Free energy of the lattice gas with at most two particles to a bond on the cubic lattice with axial second neighbours

The infinite cubic lattice with axial second neighbours has a site at each integer (x,y,z). Bonds join sites that differ by (1,0,0), (0,1,0), (0,0,1) or (2,0,0). Each site holds n = 0 to 2 particles, and cᵢⱼ is 1 if nᵢ + nⱼ > 2 and otherwise 0. The Boltzmann weight has a factor (1 − cᵢⱼ) for each bond and (1/2)^nᵢ for each site. Z sums these weights on a box of N sites with free boundaries. Bound p = lim (ln Z)/N, which is −βf per site.

Bounds are rounded outwards (lower ones down, upper ones up), and the gaps between them come from the printed numbers.

Give the states 0, 1, 2 independent probabilities (2/3, 1/3, 0) on every site, which breaks no exclusion. By Gibbs–Bogoliubov, p is at least any state's entropy plus its mean log weight, here 0.6365 + (1/3) ln(1/2), so p ≥ 0.4054.

Order the sites by z, then y, then x, and write the weight as a product of one factor W per site, which depends on that site and on a few earlier ones, its shield. Summing over the last site turns its W into a number R(shield), and so on backwards, so each site multiplies Z by between min R and max R. Moving a positive factor from some sites in one W to their translates in another leaves p unchanged, and can make R more even. Site 0 is the origin, and its shield is the first k of 1, 2, … = (−1,0,0), (−2,0,0), (0,−1,0), (0,0,−1), (2,−1,0), (1,−1,0), (2,0,−1), (1,0,−1), (0,1,−1), (1,1,−1), (3,−1,0), (2,1,−1). States that break an exclusion within the shield cannot occur, and are left out.

With nothing moved, only the sites that interact with site 0 matter.
With the exclusion already obeyed on 1–2, W = (1 − c₀₁)(1 − c₀₂)(1 − c₀₃)(1 − c₀₄) · (1/2)^n₀, so R(0000) = 1 + 1/2 + 1/4 = 7/4, R(0001) = R(0010) = R(0011) = R(0100) = R(0101) = R(0110) = R(0111) = R(1000) = R(1001) = R(1010) = R(1011) = R(1100) = R(1101) = R(1110) = R(1111) = 1 + 1/2 = 3/2, and otherwise R = 1.
Hence 1 ≤ e^p ≤ 7/4, and 0.000 ≤ p ≤ 0.560.

At k = 4, move factors from 2 to 0; 1 to 0; 3 to 0; 4 to 0 and 1,2 to 0,1.
With the exclusion already obeyed on 1–2, W = (1 − c₀₁)(1 − c₀₂)(1 − c₀₃)(1 − c₀₄) · (1/2)^n₀ · (11/12)^(n₀ − n₀n₁ + n₁n₂ − n₂) · (22/23)^(3n₀² − n₁² − n₃² − n₄²). The 54 sums run from R(0200) = 1.190 to R(2022) = 1.705.
Hence, rounding outwards, 1.190 ≤ e^p ≤ 1.705, and 0.173 ≤ p ≤ 0.534.

Next, arbitrary moved factors are optimized for each side separately, the lower one by a local search. The upper bound is then the Markov entropy decomposition, which replaces the entropy per site by that of a site given its shield. Gaps are relative to Δ ≈ 0.409, the midpoint of the best bounds.
k | shield states | p ≥ | p ≤ | gap/Δ | time
4 | 54 | 0.405 | 0.438 | 8.1% | 0.2 s
5 | 108 | 0.405 | 0.438 | 8.1% | 0.4 s
6 | 198 | 0.405 | 0.422 | 4.2% | 0.4 s
7 | 396 | 0.405 | 0.422 | 4.2% | 0.6 s
8 | 726 | 0.405 | 0.422 | 4.2% | 1 s
9 | 1,782 | 0.4054 | 0.4133 | 1.9% | 2 s
10 | 3,432 | 0.4054 | 0.4132 | 1.9% | 8 s
11 | 7,176 | 0.4054 | 0.4132 | 1.9% | 17 s
12 | 12,972 | 0.4054 | 0.4132 | 1.9% | 58 s

Adding (0,1,−1) at k = 9 divides the gap by 2.2, while adding (2,0,−1) at k = 7 doesn't change it to the digits shown. No lower bound in the table beats the product state's, so the result is 0.4054 ≤ p ≤ 0.4132. The Bethe approximation, 0.4124, is not excluded by the bounds. At k = 7, the upper bound is 0.560 with nothing moved, 0.451 with one-site factors, 0.424 with pairs and 0.422 with triples, as with all factors.

The local distribution that attains the k = 12 upper bound has, uncertified, ⟨nᵢ⟩ = 0.327, against 0.333 in the product state. With the weight (1/2)^(nᵢ) changed to w^(nᵢ), the bounds on p are these.
w | product state ≥ | k = 7 ≥ | k = 7 ≤
1/5 | 0.182 | 0.1884 | 0.1935
1/3 | 0.287 | 0.291 | 0.303
2/5 | 0.336 | 0.336 | 0.353
1/2 | 0.405 | 0.405 | 0.422
3/5 | 0.470 | 0.470 | 0.486
2/3 | 0.510 | 0.510 | 0.526
4/5 | 0.587 | 0.587 | 0.601